Ground-state bootstrap of a circuit of five Josephson junctions on three islands

Superconducting islands 1, 2 and 3 and the ground, 0, are joined by the junctions 1–0, 1–2 (flux phase π), 1–3 (area 0.75, flux phase π), 2–0 and 3–0. A junction of the default area, 1, has capacitance C and Josephson energy 1, in units of e²/2C. A further capacitance C joins each of 1–0, 2–0 and 3–0. H = 4nᵀc⁻¹n + V, where c is the capacitance matrix in units of C, nⱼ = −i ∂/∂φⱼ counts Cooper pairs, with no cut-off, and
  V = −cos φ₁ − cos φ₂ − cos φ₃ + 0.75 cos(φ₁ − φ₃) + cos(φ₁ − φ₂).
Bound the ground energy E₀ on both sides.

Bounds, including derived ones, are rounded outwards (lower ones down, upper ones up). Gaps and growth factors come from the printed numbers.

Here c = [3.75, −1, −0.75; −1, 3, 0; −0.75, 0, 2.75], so the charging energy is (66n₁² + 44n₁n₂ + 36n₁n₃ + 78n₂² + 12n₂n₃ + 82n₃²)/53. The ground state is invariant under (φ₁, φ₂, φ₃) → (−φ₁, −φ₂, −φ₃). For an angle θ, write i[H, θ] = 2κm with [θ, m] = i, and V′ = i[m, V]. The stationarity of m sin tθ is the recursion 2κt⟨m cos tθ m⟩ = ⟨V′ sin tθ⟩ − ½κt³⟨cos tθ⟩. For instance, at t = 1:
  θ = φ₁: κ = 66/53, m = (33n₁ + 11n₂ + 9n₃)/33, V′ = (33 sin φ₁ + 11 sin φ₂ + 9 sin φ₃ − 18 sin(φ₁ − φ₃) − 22 sin(φ₁ − φ₂))/33
    ⟨m cos θ m⟩ = (1749 − 2178⟨cos φ₁⟩ − 1166⟨cos φ₂⟩ − 954⟨cos φ₃⟩ − 1749⟨cos 2φ₁⟩ − 583⟨cos(φ₁ + φ₂)⟩ − 477⟨cos(φ₁ + φ₃)⟩ + 477⟨cos(φ₁ − φ₃)⟩ + 583⟨cos(φ₁ − φ₂)⟩ + 954⟨cos(2φ₁ − φ₃)⟩ + 1166⟨cos(2φ₁ − φ₂)⟩)/8712
  θ = φ₁ − φ₃: κ = 112/53, m = (3n₁ + n₂ − 4n₃)/7, V′ = (12 sin φ₁ + 4 sin φ₂ − 16 sin φ₃ − 21 sin(φ₁ − φ₃) − 8 sin(φ₁ − φ₂))/28
    ⟨m cos θ m⟩ = (−1113 + 848⟨cos φ₁⟩ + 636⟨cos φ₃⟩ − 3136⟨cos(φ₁ − φ₃)⟩ − 424⟨cos(φ₂ − φ₃)⟩ − 636⟨cos(2φ₁ − φ₃)⟩ − 212⟨cos(φ₁ + φ₂ − φ₃)⟩ − 848⟨cos(φ₁ − 2φ₃)⟩ + 212⟨cos(φ₁ − φ₂ − φ₃)⟩ + 1113⟨cos(2φ₁ − 2φ₃)⟩ + 424⟨cos(2φ₁ − φ₂ − φ₃)⟩)/12544

For a real periodic F, H is the local energy ε = (H exp F)/exp F plus a positive form in the operators ∂ⱼ − ∂ⱼF. Take
  F = 0.36 cos φ₁ + 0.36 cos φ₂ + 0.38 cos φ₃ − 0.25 cos(φ₁ − φ₃) − 0.33 cos(φ₁ − φ₂)
  ∂₁F = −0.36 sin φ₁ + 0.25 sin(φ₁ − φ₃) + 0.33 sin(φ₁ − φ₂)
  ∂₂F = −0.36 sin φ₂ − 0.33 sin(φ₁ − φ₂)
  ∂₃F = −0.38 sin φ₃ − 0.25 sin(φ₁ − φ₃)
  ε = (−120983 − 82536 cos φ₁ − 98464 cos φ₂ − 87600 cos φ₃ + 21384 cos 2φ₁ + 14256 cos(φ₁ + φ₂) + 12312 cos(φ₁ + φ₃) + 46438 cos(φ₁ − φ₃) + 85744 cos(φ₁ − φ₂) + 25272 cos 2φ₂ + 4104 cos(φ₂ + φ₃) − 17304 cos(φ₂ − φ₃) + 29602 cos 2φ₃ − 21600 cos(2φ₁ − φ₃) − 26136 cos(2φ₁ − φ₂) − 7200 cos(φ₁ + φ₂ − φ₃) − 30400 cos(φ₁ − 2φ₃) − 7524 cos(φ₁ − φ₂ + φ₃) + 14724 cos(φ₁ − φ₂ − φ₃) − 33264 cos(φ₁ − 2φ₂) + 17500 cos(2φ₁ − 2φ₃) + 13200 cos(2φ₁ − φ₂ − φ₃) + 27225 cos(2φ₁ − 2φ₂))/265000
A sum of squares proves ε ≥ −1.15, so E₀ ≥ −1.15.

At level L, an operator O combines products of up to L of V's exponentials, and of up to L − 1 with one nⱼ. Every state has ⟨O†O⟩ ≥ 0, and the ground state is stationary and has ⟨O†[H, O]⟩ ≥ 0 too. The least and greatest ⟨H⟩ that they allow bound E₀, by exactly checked semidefinite duals. The gap is from the lower bound to the best trial energy, relative to the energy gained from V, −E₀ ≈ 0.819.

L | operators | lower, from ⟨O†O⟩ alone | lower | upper | gap | seconds
1 | 14 | −1.155 | −0.977 | none | 0.19 | 0.1
2 | 78 | −0.839 | −0.8216 | 0.152 | 0.0027 | 16

Trial states give E₀ ≤ −0.579 (a product state) and E₀ ≤ −0.8194 (all |nⱼ| ≤ 9). The bootstrap's upper bound can't pass about −0.56, the ground energy with n shifted by (1/3, 1/3, 1/3), whose commutators are the same. With constraints left out at level 2:

restriction | lower | distance from the best trial energy grows by
no product of two exponentials | −0.853 | ×15
no new operator uses φ₂ | −0.841 | ×9.8
no new operator uses φ₃ | −0.844 | ×11

The constraints bound other means too. The last two columns are uncertified.

mean of | certified at level 2, with ⟨H⟩ ≤ the trial energy | an optimum of ⟨O†O⟩ ≥ 0 at level 1 | product state
cos φ₁ | [0.017, 0.087] | 0.069 | 0.16
cos(φ₁ − φ₂) | [−0.330, −0.278] | −0.41 | 0.072
cos(φ₁ − φ₃) | [−0.233, −0.183] | −0.35 | 0.071
cos φ₂ | [0.365, 0.423] | 0.44 | 0.46

O = −sin φ₁ + 0.6 sin φ₂ + 0.4 sin φ₃ − 0.2 sin(φ₁ − φ₃) − 0.3 sin(φ₁ − φ₂) has zero mean, ⟨O[H, O]⟩ ≤ 1.431 and ⟨O²⟩ ≥ 1.471, so E₁ − E₀ ≤ 0.973 (diagonalization gives 0.888). With a flux phase of 0 on junction 1–3 instead, level 2 and a trial state put E₀ in [−1.0779, −1.0756], lower by at least 0.254. Second-order perturbation theory gives −1.463, which is provably too low. The harmonic approximation min V + ½Σω, with min V ≈ −2.7603 and ω ≈ 0.572, 2.187, 2.264, gives −0.2488, which is provably too high.